A spin-6 Bose gas with collision energies 9, 4, 8, 2, 8, 0, 6: bounds for all particle numbers

N bosons of spin f = 6 share one spatial mode, so each has 13 states. With n_F the number of pairs of total spin F = 0, 2, 4, 6, 8, 10, 12,
H = 9 n₀ + 4 n₂ + 8 n₄ + 2 n₆ + 8 n₈ + 6 n₁₂.
Bound the ground-state energy E_N for every N, and the energy per pair e = lim 2E_N/N².

Bounds are rounded outwards (lower ones down, upper ones up), and the certificate's constant and x_F terms down. Gaps and percentages come from the printed numbers.

The energy per pair is linear in the fractions x_F of pairs with each F, and any condensate bounds it from above. In one Zeeman state the x_F are squared Clebsch–Gordan coefficients, and the energies are about 6 for |6⟩, 3.130 for |5⟩, 5.166 for |4⟩, 4.121 for |3⟩, 5.061 for |2⟩, 4.724 for |1⟩ and 5.063 for |0⟩. The lowest has x = (0, 0, 0, 0, 0, 11/23, 12/23). Among all superpositions of two Zeeman states, the following have the two lowest interior minima. The state √p |5⟩ + √(1 − p) |0⟩ has at most (72/23) p² + 5.0633 (1 − p)² + 2.4717 p(1 − p), which is at most 2.504 at p = 0.669. The state √p |5⟩ + √(1 − p) |1⟩ has at most (72/23) p² + 4.7243 (1 − p)² + 5.2949 p(1 − p), which is at most 3.040 at p = 0.811. Varying all 13 amplitudes gives e ≤ 2.420, with x ≈ (0.036, 0.001, 0.002, 0.270, 0.002, 0.435, 0.254).

For k = 1, …, 12, the rank-k multipole's square, N + 2 Σ R_k(F) n_F with the 6j symbol R_k(F) = 13{6 6 F; 6 6 k}, isn't negative. So G_k = Σ R_k(F) x_F ≥ −1/(N − 1), which tends to 0. Minimizing over the x_F under such conditions bounds e from below. Start from e ≥ 0 at x₁₀ = 1, and each time impose the violated one that gains most. Only the closest runners-up are named, and bounds come from the unrounded minima.
1. G₂ = (770 x₀ + 609 x₂ + 280 x₄ − 105 x₆ − 370 x₈ − 275 x₁₀ + 484 x₁₂)/770 is −5/14 there. Imposing G₂ ≥ 0 gives e ≥ 1.244, at x₂ = 275/884 and x₁₀ = 609/884. In its place, G₃ (which was −0.43) would give 0.970 and G₄ (which was −0.034) would give 0.292.
2. G₃ = (−308 x₀ − 184 x₂ + 19 x₄ + 140 x₆ + 58 x₈ − 132 x₁₀ + 121 x₁₂)/308 is −0.481 there. Imposing G₃ ≥ 0 gives e ≥ 1.891, at x₂ ≈ 0.210, x₆ ≈ 0.525 and x₁₀ ≈ 0.265. In its place, G₁₀ (which was −0.11) would give 1.520, G₈ (which was −0.064) would give 1.415 and G₁ (which was −0.076) would give 1.364.
3. G₄ = (47124 x₀ + 17136 x₂ − 17297 x₄ − 12600 x₆ + 16542 x₈ − 1584 x₁₀ + 9801 x₁₂)/47124 is −0.073 there. Imposing G₄ ≥ 0 gives e ≥ 2.296, at x₆ = 121/646, x₁₀ = 385/782 and x₁₂ = 140/437. In its place, G₈ (which was −0.24) would give 2.296.
All 12 now hold. As Σ x_F = 1,
9 x₀ + 4 x₂ + 8 x₄ + 2 x₆ + 8 x₈ + 6 x₁₂ ≥ 2.2964 + 2.036 G₂ + 3.227 G₃ + 5.558 G₄ + 2.3366 x₀ + 6.8042 x₄ + 4.1232 x₈,
so for every N, 2.2964 N(N − 1) − 10.821 N ≤ 2E_N ≤ 2.420 N(N − 1). This certificate is rounded.

Unrounded, the best condensate has, for k ≤ 8, G₁ ≈ 0.18, G₂ ≈ 0.0034, G₃ ≈ 0.00013, G₄ ≈ 0.0022, G₅ ≈ 0.087, G₆ ≈ 0.32, G₇ ≈ 0.067, G₈ ≈ 0.0016. With its energy rounded up to 2.420, the excess of 0.1236 over 2.2964 comes from the certificate's terms (multiplier times value in the unrounded state), led by 2.3366·0.0355 for x₀ (67%), 5.558·0.00219 for G₄ (10%), 6.8042·0.00161 for x₄ (9%), 4.1232·0.00227 for x₈ (8%) and 2.036·0.00339 for G₂ (6%).

Any q of the bosons have at least the q-particle ground energy, so that energy per pair also bounds e. It can be taken for the plain H, or after subtracting the best multiples of the G_k.
q | levels | e ≥, plain | e ≥, with G_k | gap | time
2 | 7 | 0.000 | 2.296 | 5.9% | 1 ms
3 | 25 | 1.095 | 2.296 | 5.9% | 0.1 s
4 | 86 | 1.500 | 2.296 | 5.9% | 0.3 s
6 | 676 | 1.949 | 2.296 | 5.9% | 1 s
Gaps are shares of 59/13 − 2.420, the gain over the mean pair energy. So 2.296 ≤ e ≤ 2.420. With the energy capped at that upper bound, the linear program proves that the optimal condensate has x₀ ≤ 0.053 and a spin per boson, √(42 G₁), of 2.09 to 3.96.

At finite N, the bounds on E_N are:
N | ≥ (same certificate) | ≥ (linear program at this N) | ≤ (diagonalization) | ≤ (condensate)
4 | −7.9 | 1.2 | 9.1 | 14.6
5 | −4.1 | 6.3 | 17.9 | 24.2
6 | 1.9 | 13.2 | 29.3 | 36.3
8 | 21.0 | 32.8 | 58.6 | 67.8
9 | 33.9 | 46.0 | 77.3 | 87.2